The order of the low levels of two electrons on charges 1, 1/2 and 1 (line, R = 1.5 bohr)

Two electrons move in the continuum around fixed point charges: X(1), X(2) and X(3) lie on a line in that order, with spacing R, where R = 1.5. In atomic units Ĥ = h₁ + h₂ + 1/r₁₂, with h = −∇²/2 − 1/r_X(1) − (1/2)/r_X(2) − 1/r_X(3). Energies omit the Coulomb energy among the centres, 2·(1/2)/1.5 + 1/3 = 1. The point group is D∞h, of whose rotations about the z axis only multiples of 45° are used to sort the states. Levels are numbered 1¹Σg⁺, 2¹Σg⁺, … in each sector. How much of their order can be proved?

Bounds are rounded outwards (lower ones down, upper ones up). Gaps come from the printed numbers.

The states of h below −0.148 are counted by the eigenvalues above 1 of its Birman–Schwinger kernel. Expanding that in 1518 Sturmians, with a bound on the rest, shows that eigenvalue number 31 is at most 0.978, so there are only 30: 6×σg + 4×σu + 4×πu + 2×πg + 2×δg + δu + φu. Gaussian orbitals |i⟩ approximate those, and 2×σg + πg + σu + πu more allow for correlation. Bounds on their residuals prove h ≥ Σ eᵢ|i⟩⟨i| − 0.148(1 − P), where P projects on all 37. These are the main ones used below, with their radius about the centre of charge, their mean inverse distance from each kind of centre (which shows where they sit) and their e:

orbital | √⟨r²⟩ | ⟨1/r_X(1)⟩ | ⟨1/r_X(2)⟩ | e
1σg | 1.65 | 0.72 | 0.87 | −1.3025
1σu | 2.13 | 0.77 | 0.57 | −0.9769
1πu | 2.96 | 0.38 | 0.43 | −0.5850
2σg | 3.91 | 0.35 | 0.44 | −0.4949
3σg | 3.7 | 0.39 | 0.35 | −0.4223
2σu | 5.2 | 0.28 | 0.25 | −0.3705

Without repulsion a configuration has its bare energy, the sum of its e. A state with an electron outside P is only known to lie above −1.3025 − 0.148 = −1.4505, a ceiling on every bound from these orbitals. Bazley's projection restores part of the repulsion: by Cauchy–Schwarz, 1/r₁₂ is at least the operator that is (Q r₁₂ Q)⁻¹ on a set Q of configurations and 0 elsewhere, so that replacement lowers every level. Here Q holds all 1369 products, and the true Ĥ in the same space gives upper bounds (9.3 s). Each gap is relative to the level's distance below the one-electron ion at −1.302.

level | leading configuration (uncertified) | its bare energy | lower | upper | gap
1¹Σg⁺ | (1σg)² 90% | −1.3025 − 1.3025 = −2.6050 | −2.091 | −2.076 | 1.9%
1³Σu⁺ | 1σg 1σu 97% | −1.3025 − 0.9769 = −2.2794 | −1.926 | −1.921 | 0.81%
1¹Σu⁺ | 1σg 1σu 83% | −1.3025 − 0.9769 = −2.2794 | −1.708 | −1.678 | 8.0%
1³Πu | 1σg 1πu 89% | −1.3025 − 0.5850 = −1.8875 | −1.574 | −1.569 | 1.9%
1¹Πu | 1σg 1πu 75% | −1.3025 − 0.5850 = −1.8875 | −1.543 | −1.533 | 4.3%
1³Σg⁺ | 1σg 2σg 81% | −1.3025 − 0.4949 = −1.7974 | −1.542 | −1.539 | 1.3%
2¹Σg⁺ | 1σg 3σg 36% | −1.3025 − 0.4223 = −1.7248 | −1.527 | −1.518 | 4.2%
3¹Σg⁺ | 1σg 2σg 37% | −1.3025 − 0.4949 = −1.7974 | −1.516 | −1.502 | 7.0%
2³Σu⁺ | 1σg 2σu 81% | −1.3025 − 0.3705 = −1.6730 | −1.473 | −1.469 | 2.4%

The same calculation puts every other level at −1.460 or above, so exactly 4·1 + 1·2 + 3·3 + 1·6 = 21 states lie lower, counting each level's spin and spatial degeneracy. The proved order is 1¹Σg⁺ < 1³Σu⁺ < 1¹Σu⁺ < 1³Πu < {1¹Πu, 1³Σg⁺} < 2¹Σg⁺ < 3¹Σg⁺ < 2³Σu⁺, with overlapping enclosures in braces.

Separate Temple–Lehmann bounds with correlated Gaussians narrow 1¹Σg⁺ to [−2.07839958, −2.07839841], 1³Σu⁺ to [−1.92243335, −1.92243202], 1¹Σu⁺ to [−1.68383378, −1.68382599], 2¹Σg⁺ to [−1.520106, −1.520041] and 3¹Σg⁺ to [−1.50503, −1.50489].

Where one configuration makes up at least half of both a triplet and a singlet of the same symmetry, the best of these enclosures test Hund's rule. The means are those of the pure configuration in each spin:

configuration | levels | ⟨r₁₂⟩ | ⟨1/r₁₂⟩ | singlet − triplet | lower level
1σg 1σu | 1³Σu⁺, 1¹Σu⁺ | 3.03, 1.88 | 0.376, 0.714 | [0.23859824, 0.23860736] | triplet
1σg 1πu | 1³Πu, 1¹Πu | 3.32, 2.95 | 0.352, 0.439 | [0.026, 0.041] | triplet